Certifying the spin gap of a C₁₂H₁₀ anion with one square and one hexagon in the Hubbard model

The neutral parent is C₁₂H₁₀, with the SMILES C=C1C=C(c2ccccc2)C1=C. Its 12 carbons, numbered in that order, have one π orbital each, and the 13 bonds are 1–2–…–10, 11–12, 2–11, 4–11 and 5–10. The Hamiltonian is H = −Σ tᵢⱼhᵢⱼ + U Σ nᵢ↑nᵢ↓, where hᵢⱼ = Σσ (c†ᵢσ cⱼσ + h.c.) hops along a bond. The hopping tᵢⱼ is 1.1 on 1–2, 3–4 and 11–12, 0.9 on 2–3, 2–11, 4–5 and 4–11, and 1 on the other bonds, with U = 2.

For 13 π electrons in this finite lattice model, E(S) is the lowest energy with total spin S. Which spin lies lowest, and by how much?

Bounds are rounded outwards (lower ones down, upper ones up). Gaps and percentages come from the rounded numbers.

The Hückel levels are ±2.3528, ±1.9605, ±1.1965, ±1, ±0.8651 and ±0.5576, so 13 free electrons leave an open shell, with one in the orbital at 0.5576. Atom by atom, the frontier orbital is (0.42, −0.21, −0.50, 0.42, 0.23, −0.25, −0.08, 0.30, −0.08, −0.25, 0.12, −0.24) at 0.5576. The table has the first four of the six possible spins.

S | multiplets | free electrons | E(S) ≤ (Lanczos vector)
1/2 | 339,768 | −15.31 | −9.115
3/2 | 283,140 | −13.88 | −8.081
5/2 | 94,380 | −12.02 | −6.799
7/2 | 13,728 | −9.82 | −5.325

The trial states suggest Δ = E(3/2) − E(1/2) ≈ 1.034, but a positive lower bound on Δ needs a lower bound on E(3/2) above −9.115. We minimize ⟨H⟩ over moments for which ⟨A†B⟩ is a positive semidefinite matrix, and verify the dual solution in interval arithmetic. The sector enters as ⟨A†Z⟩ = 0 for Z = Σnᵢ − 13 and the total Sᶻ − S and S⁺, which annihilate a multiplet's top state. Moments are averaged over the symmetry (6↔10, 7↔9). Rung 0 draws A and B from 1, cᵢσ, nᵢ, nᵢ↑nᵢ↓, cᵢ↑cᵢ↓ and the spins Sᵢ, and each later rung adds a family, all together with adjoints, spin-rotated images and i ↔ j.

rung | added | moments | seconds | E(1/2) ≥ | E(3/2) ≥ | Δ ≥ | Δ ≤
0 | – | 648 and 648 | 1.6 | −13.308 | −11.885 | −2.770 | 5.227
1 | nᵢ↓cᵢ↑ on the 12 atoms | 932 and 932 | 2.3 | −9.744 | −8.931 | 0.184 | 1.663
2 | Sᶻᵢcⱼ↑ + S⁻ᵢcⱼ↓ on the 13 bonds | 2037 and 2037 | 15 | −9.387 | −8.474 | 0.641 | 1.306
3 | Sᶻᵢcₖ↑ + S⁻ᵢcₖ↓ on the 16 pairs i, k two bonds apart | 4376 and 4376 | 99 | −9.305 | −8.409 | 0.706 | 1.224

Rung 1 is the first to prove Δ > 0, and the last bracket is 50% as wide as the expected gap. For the other spins, rung 1 without the condition on S⁺ gives E(S) ≥ −7.612 for all S ≥ 5/2. So the ground state is a doublet, and these bounds put every other spin at least 0.706 higher. The differences of each rung's two lower bounds, 0.813, 0.913 and 0.896 from rung 1 on, are only estimates. At rung 2, a rotation-invariant mixture with only ⟨S²⟩ ≥ 15/4 has 1028 moments and gives E(3/2) ≥ −9.443, a loss of 0.969. Keeping Sᶻ = 3/2 but dropping the condition on S⁺ gives −8.474, with no loss at these digits.

Some uncertified moments at rung 3, beside the symmetry-averaged trial states', are:

moment | S = 1/2, optimum | S = 1/2, trial | S = 3/2, optimum | S = 3/2, trial
⟨Sᶻ₁⟩ | 0.096 | 0.110 | 0.226 | 0.222
⟨Sᶻ₂⟩ | 0.0002 | −0.010 | 0.051 | 0.019
⟨Sᶻ₃⟩ | 0.128 | 0.159 | 0.283 | 0.357
⟨Sᶻ₄⟩ | 0.054 | 0.065 | 0.162 | 0.167
⟨Sᶻ₅⟩ | 0.030 | 0.032 | 0.049 | 0.025
⟨Sᶻ₆⟩ | 0.044 | 0.043 | 0.107 | 0.070
⟨Sᶻ₇⟩ | 0.004 | −0.013 | 0.050 | −0.019
⟨Sᶻ₈⟩ | 0.062 | 0.071 | 0.098 | 0.096
⟨h₁₂⟩ | 1.493 | 1.521 | 1.206 | 1.285
⟨h₂₃⟩ | 0.840 | 0.845 | 0.853 | 0.798
⟨h₂,₁₁⟩ | 0.556 | 0.504 | 0.713 | 0.736
⟨h₃₄⟩ | 1.150 | 1.131 | 0.771 | 0.610
⟨h₄₅⟩ | 0.904 | 0.932 | 0.949 | 0.985
⟨h₄,₁₁⟩ | 0.687 | 0.668 | 0.825 | 0.957
⟨h₅₆⟩ | 1.049 | 1.046 | 0.998 | 1.018
⟨h₆₇⟩ | 1.295 | 1.333 | 1.181 | 1.335
electrons per orbital at −0.5576 | 1.904 | 1.937 | 1.284 | 1.192
electrons per orbital at 0.5576 | 0.901 | 1.011 | 0.956 | 0.991
electrons per orbital at 0.8651 | 0.157 | 0.097 | 0.616 | 0.982
electrons per orbital at 1.0000 | 0.133 | 0.070 | 0.349 | 0.076
electrons per orbital at 1.1965 | 0.092 | 0.064 | 0.173 | 0.079

For other values of U the first rungs give these lower bounds on Δ.

U | E(1/2) ≤ | E(3/2) ≤ | difference | rung 1 | rung 2
1 | −12.010 | −10.797 | 1.213 | 0.868 | 1.064
4 | −4.422 | −3.693 | 0.729 | −0.816 | −0.047
8 | 2.183 | 2.582 | 0.399 | −1.621 | −0.625
16 | 11.889 | 12.093 | 0.204 | −1.946 | −0.841